A lower bound worked in full for BeF₂ with F1–Be–F2 at 135°, (4e, 4o)

The model geometry is linear, with these bond lengths in Å: each Be–F 1.39. From there the angle F1–Be–F2 is set to 135°. H is the Coulomb Hamiltonian of 4 electrons in the 4 natural orbitals of a ¹A₁ CASSCF/STO-3G solution, with 9 inner orbitals (5 a₁, 1 b₁, 3 b₂) kept full.

Orbitals (C2v labels; main atomic weights):
1 (b₂): nonbonding; F 2p 96%
2 (a₂): nonbonding π; F 2p 100%
3 (b₁): Be 2pπ
4 (a₁): Be 2p

With E_pq = Σ_σ a†_pσ a_qσ, and leaving out the constant energy of the nuclei and inner orbitals, H = Σ h_pq E_pq + ½ Σ (pq|rs)(E_pq E_rs − δ_qr E_ps). The integrals below, rounded to whole millihartrees (mEh), define this finite model, whose lower bounds say nothing about the continuum. Those not related to them by permutation symmetry are zero.
h₁₁ = −2167, h₂₂ = −2100, h₃₃ = −1093, h₄₄ = −1061
(11|11) = 619, (22|22) = 600, (33|33) = 421, (44|44) = 440, (11|22) = 551, (11|33) = 372, (11|44) = 421, (22|33) = 381, (22|44) = 387, (33|44) = 389
(12|12) = 29, (13|13) = 6, (14|14) = 84, (23|23) = 84, (24|24) = 8, (34|34) = 23
(12|34) = −11, (13|24) = −7, (14|23) = −71

Enclose its lowest singlet energy E by a trial state and a certificate short enough to check.

Energy bounds are rounded outwards (lower ones down, upper ones up), and floors on eigenvalues and the certificate's constant are rounded down. Gaps come from the printed energies.

The determinant Φ with occupations |2200⟩ has E₀ = 2h₁₁ + 2h₂₂ + (11|11) + (22|22) + 4(11|22) − 2(12|12) = −5169. These orthogonal functions have its spin:
E₃₂E₄₁Φ, with squared norm 4 and coupling to Φ −2(13|24) + 4(14|23) = −270
E₃₂²Φ/2, with coupling to Φ (23|23) = 84, lies −2h₂₂ + 2h₃₃ − (22|22) + (33|33) − 4(11|22) + 4(11|33) + 2(12|12) − 2(13|13) = 1165 above it
E₄₁²Φ/2, with coupling to Φ (14|14) = 84
On Φ and these, H − E₀ has the lower triangle [0; −270, 5536; 84, −262, 1165; 84, −262, 0, 1419]. The coefficients 1, 0.04, −0.06, −0.05 give E ≤ −5169 − 21.1753/1.0125 ≤ −5189.91. Full CI, which is numerically exact, gives E ≤ −5190.265, so the correlation energy E₀ − E is 21.265 mEh.

On 4 electrons, H is a sum over pairs of K = (h + h′)/3 + v, where h and h′ act on the pair's two electrons and v is their repulsion. A singlet has on average 3 singlet and 3 triplet pairs. Each costs at least K's lowest eigenvalue for its spin (the D condition). The normalized pair 11 has 2×(−2167)/3 + 619 = −825.7, and 12 has (−2167 − 2100)/3 + 551 ± 29. Here are K's blocks, as rounded lower triangles, each with a floor on its eigenvalues that was proved by exact elimination.
Singlet 11, 22, 33, 44: [−825.7; 29.0, −800.0; 6.0, 84.0, −307.7; 84.0, 8.0, 23.0, −267.3] ≥ −855.5
Singlet 12, 34: [−842.3; −78.0, −306.0] ≥ −853.5
Singlet 13, 24: [−708.7; −82.0, −658.7] ≥ −769.5
Singlet 14, 23: [−571.0; −18.0, −599.3] ≥ −608.1
Triplet 12, 34: [−900.3; 64.0, −352.0] ≥ −907.8
Triplet 13, 24: [−720.7; 60.0, −674.7] ≥ −762.0
Triplet 14, 23: [−739.0; −4.0, −767.3] ≥ −767.9
So E ≥ −3×855.5 − 3×907.8 = −5289.9, a gap of 469% of the correlation energy.

Holes give the Q condition. The full shell has the Fock elements F₁₁ = −2167 + 619 + 2×551 − 29 + 2×372 − 6 + 2×421 − 84 = 1021, F₂₂ = −2100 + 600 + 2×551 − 29 + 2×381 − 84 + 2×387 − 8 = 1017, F₃₃ = −1093 + 421 + 2×372 − 6 + 2×381 − 84 + 2×389 − 23 = 1499 and F₄₄ = −1061 + 440 + 2×421 − 84 + 2×387 − 8 + 2×389 − 23 = 1658, and the energy tr(h + F) = −1226. Its 4 holes have −F for h and the same repulsion, and form 3 singlet and 3 triplet pairs.
Singlet 11, 22, 33, 44: [−61.7; 29.0, −78.0; 6.0, 84.0, −578.3; 84.0, 8.0, 23.0, −665.3] ≥ −681.9
Singlet 12, 34: [−99.3; −78.0, −640.3] ≥ −651.4
Singlet 13, 24: [−462.0; −82.0, −496.7] ≥ −563.2
Singlet 14, 23: [−388.0; −18.0, −373.7] ≥ −400.3
Triplet 12, 34: [−157.3; 64.0, −686.3] ≥ −694.0
Triplet 13, 24: [−474.0; 60.0, −512.7] ≥ −556.4
Triplet 14, 23: [−556.0; −4.0, −541.7] ≥ −557.1
So E ≥ −1226 − 3×681.9 − 3×694.0 = −5353.7, a gap of 769%.

Subtracting squares first does better. Let γ_pq = ⟨E_pq⟩ and Γ_pq,rs = Σ_στ ⟨a†_pσ a†_qτ a_sτ a_rσ⟩ = Γ_qp,sr = Γ_rs,pq in a real state, so that ⟨H⟩ = Σ h_pq γ_pq + ½ Σ (pr|qs) Γ_pq,rs. ‖B‖² is ⟨B†B⟩ summed over any spin components, P†_pq = a†_p↑a†_q↓ + a†_q↑a†_p↓ (one term if p = q), and σ_pq = a†_p σ a_q with Pauli's matrices.
s₁ = ‖E₁₄ − 0.68E₂₃ − 0.13E₃₂ + 0.11E₄₁‖² = 0.0121γ₁₁ + 0.0169γ₂₂ + 0.4624γ₃₃ + γ₄₄ + 1.0121Γ₁₄,₄₁ + 0.4793Γ₂₃,₃₂ + 0.22Γ₁₁,₄₄ − 0.4096Γ₁₂,₄₃ − 1.3886Γ₁₃,₄₂ + 0.1768Γ₂₂,₃₃
s₂ = ‖P†₁₁ + 0.6P†₂₂ + 0.06P†₄₄ + 0.05P†₃₃‖² = 1.3661 − γ₁₁ − 0.36γ₂₂ − 0.0025γ₃₃ − 0.0036γ₄₄ + 0.5Γ₁₁,₁₁ + 0.18Γ₂₂,₂₂ + 0.00125Γ₃₃,₃₃ + 0.0018Γ₄₄,₄₄ + 0.6Γ₁₁,₂₂ + 0.05Γ₁₁,₃₃ + 0.06Γ₁₁,₄₄ + 0.03Γ₂₂,₃₃ + 0.036Γ₂₂,₄₄ + 0.003Γ₃₃,₄₄
s₃ = ‖E₁₂ − 0.92E₄₃‖² = γ₂₂ + 0.8464γ₃₃ + Γ₁₂,₂₁ + 0.8464Γ₃₄,₄₃ − 1.84Γ₁₃,₂₄
s₄ = ‖P†₂₂ − 0.61P†₁₁ + 0.06P†₃₃ − 0.01P†₄₄‖² = 1.3758 − 0.3721γ₁₁ − γ₂₂ − 0.0036γ₃₃ − 0.0001γ₄₄ + 0.18605Γ₁₁,₁₁ + 0.5Γ₂₂,₂₂ + 0.0018Γ₃₃,₃₃ + 0.00005Γ₄₄,₄₄ − 0.61Γ₁₁,₂₂ − 0.0366Γ₁₁,₃₃ + 0.0061Γ₁₁,₄₄ + 0.06Γ₂₂,₃₃ − 0.01Γ₂₂,₄₄ − 0.0006Γ₃₃,₄₄
s₅ = ‖σ₁₄ − 0.74σ₂₃ + 0.06σ₃₂ − 0.06σ₄₁‖² = 0.0108γ₁₁ + 0.0108γ₂₂ + 1.6428γ₃₃ + 3γ₄₄ − 2.0072Γ₁₄,₁₄ − 1.0036Γ₁₄,₄₁ − 1.1024Γ₂₃,₂₃ − 0.5512Γ₂₃,₃₂ + 0.36Γ₁₁,₄₄ − 0.4176Γ₁₂,₃₄ − 0.2088Γ₁₂,₄₃ + 2.9744Γ₁₃,₂₄ + 1.4872Γ₁₃,₄₂ + 0.2664Γ₂₂,₃₃
s₆ = ‖E₂₃ + 0.69E₁₄ − 0.05E₄₁‖² = 0.0025γ₁₁ + γ₃₃ + 0.4761γ₄₄ + 0.4786Γ₁₄,₄₁ + Γ₂₃,₃₂ − 0.069Γ₁₁,₄₄ − 0.1Γ₁₂,₄₃ + 1.38Γ₁₃,₄₂
s₇ = ‖σ₂₃ + 0.75σ₁₄ − 0.06σ₃₂ − 0.03σ₄₁‖² = 0.0027γ₁₁ + 0.0108γ₂₂ + 3γ₃₃ + 1.6875γ₄₄ − 1.1268Γ₁₄,₁₄ − 0.5634Γ₁₄,₄₁ − 2.0072Γ₂₃,₂₃ − 1.0036Γ₂₃,₃₂ + 0.135Γ₁₁,₄₄ + 0.3Γ₁₂,₃₄ + 0.15Γ₁₂,₄₃ − 3.0072Γ₁₃,₂₄ − 1.5036Γ₁₃,₄₂ + 0.36Γ₂₂,₃₃
s₈ = ‖E₂₄ − 0.95E₁₃ + 0.02E₃₁‖² = 0.0004γ₁₁ + 0.9025γ₃₃ + γ₄₄ + 0.9029Γ₁₃,₃₁ + Γ₂₄,₄₂ − 0.038Γ₁₁,₃₃ + 0.04Γ₁₂,₃₄ − 1.9Γ₁₄,₃₂

In ⟨H⟩ − 254s₁ − 84s₂ − 52.5s₃ − 36s₄ − 41s₅ − 118.9s₆ − 22s₇ − 22.2s₈, these coefficients change:
constant: −1.3661×84 − 1.3758×36 ≥ −164.29
γ₁₁: −2167 − 0.0121×254 + 84 + 0.3721×36 − 0.0108×41 − 0.0025×118.9 − 0.0027×22 − 0.0004×22.2 ≈ −2073.49
γ₂₂: −2100 − 0.0169×254 + 0.36×84 − 52.5 + 36 − 0.0108×41 − 0.0108×22 ≈ −2091.23
γ₃₃: −1093 − 0.4624×254 + 0.0025×84 − 0.8464×52.5 + 0.0036×36 − 1.6428×41 − 118.9 − 3×22 − 0.9025×22.2 ≈ −1526.84
γ₄₄: −1061 − 254 + 0.0036×84 + 0.0001×36 − 3×41 − 0.4761×118.9 − 1.6875×22 − 22.2 ≈ −1553.63
Γ₁₁,₁₁: 309.5 − 0.5×84 − 0.18605×36 ≈ 260.8
Γ₁₂,₂₁: 29 − 52.5 = −23.5
Γ₁₃,₃₁: 6 − 0.9029×22.2 ≈ −14.04
Γ₁₄,₁₄: 421 + 2.0072×41 + 1.1268×22 ≈ 528.08
Γ₁₄,₄₁: 84 − 1.0121×254 + 1.0036×41 − 0.4786×118.9 + 0.5634×22 ≈ −176.44
Γ₂₂,₂₂: 300 − 0.18×84 − 0.5×36 = 266.88
Γ₂₃,₂₃: 381 + 1.1024×41 + 2.0072×22 ≈ 470.36
Γ₂₃,₃₂: 84 − 0.4793×254 + 0.5512×41 − 118.9 + 1.0036×22 ≈ −111.96
Γ₂₄,₄₂: 8 − 22.2 = −14.2
Γ₃₃,₃₃: 210.5 − 0.00125×84 − 0.0018×36 ≈ 210.33
Γ₃₄,₄₃: 23 − 0.8464×52.5 ≈ −21.44
Γ₄₄,₄₄: 220 − 0.0018×84 − 0.00005×36 ≈ 219.85
Γ₁₁,₂₂: 29 − 0.6×84 + 0.61×36 = 0.56
Γ₁₁,₃₃: 6 − 0.05×84 + 0.0366×36 + 0.038×22.2 ≈ 3.96
Γ₁₁,₄₄: 84 − 0.22×254 − 0.06×84 − 0.0061×36 − 0.36×41 + 0.069×118.9 − 0.135×22 ≈ 13.33
Γ₁₂,₃₄: −14 + 0.4176×41 − 0.3×22 − 0.04×22.2 ≈ −4.37
Γ₁₂,₄₃: −142 + 0.4096×254 + 0.2088×41 + 0.1×118.9 − 0.15×22 ≈ −20.81
Γ₁₃,₂₄: −22 + 1.84×52.5 − 2.9744×41 + 3.0072×22 ≈ 18.81
Γ₁₃,₄₂: −142 + 1.3886×254 − 1.4872×41 − 1.38×118.9 + 1.5036×22 ≈ 18.73
Γ₁₄,₃₂: −14 + 1.9×22.2 = 28.18
Γ₂₂,₃₃: 84 − 0.1768×254 − 0.03×84 − 0.06×36 − 0.2664×41 − 0.36×22 ≈ 15.57
Γ₂₂,₄₄: 8 − 0.036×84 + 0.01×36 ≈ 5.34
Γ₃₃,₄₄: 23 − 0.003×84 + 0.0006×36 ≈ 22.77
Sharing each, unrounded, among its equal moments gives new integrals, and a new K.
Singlet 11, 22, 33, 44: [−860.72; 0.56, −860.40; 3.96, 15.57, −597.23; 13.33, 5.34, 22.77, −596.06] ≥ −861.54
Singlet 12, 34: [−860.74; −12.59, −659.26] ≥ −861.53
Singlet 13, 24: [−842.15; 18.77, −842.15] ≥ −860.92
Singlet 14, 23: [−857.39; 3.09, −847.63] ≥ −858.29
Triplet 12, 34: [−813.74; 8.22, −616.39] ≥ −814.09
Triplet 13, 24: [−814.06; 0.04, −813.75] ≥ −814.07
Triplet 14, 23: [−504.52; −25.09, −623.70] ≥ −628.77
So E ≥ −164.29 − 3×861.54 − 3×814.09 = −5191.18, a gap of 4.3%, and with the short trial state −5191.18 ≤ E ≤ −5189.91.

What each square buys, with the weights optimized afresh each time:
square | E ≥ with those up to it | E ≥ with all but it
s₁ | −5258.0 | −5228.6
s₂ | −5241.0 | −5252.0
s₃ | −5217.3 | −5237.1
s₄ | −5192.4 | −5214.6
s₅ | −5191.8 | −5192.4
s₆ | −5191.7 | −5191.8
s₇ | −5191.2 | −5191.4
s₈ | −5190.8 | −5191.2

A semidefinite program over all squares of aa, a†a† and a†a (DQG) certifies −5190.452 (a gap of 0.88%, in 0.02 s). Adding T1 and T2′, the sums of two squares of cubic operators whose three-electron terms cancel, gives −5190.268 (a gap of 0.014%, in 0.05 s).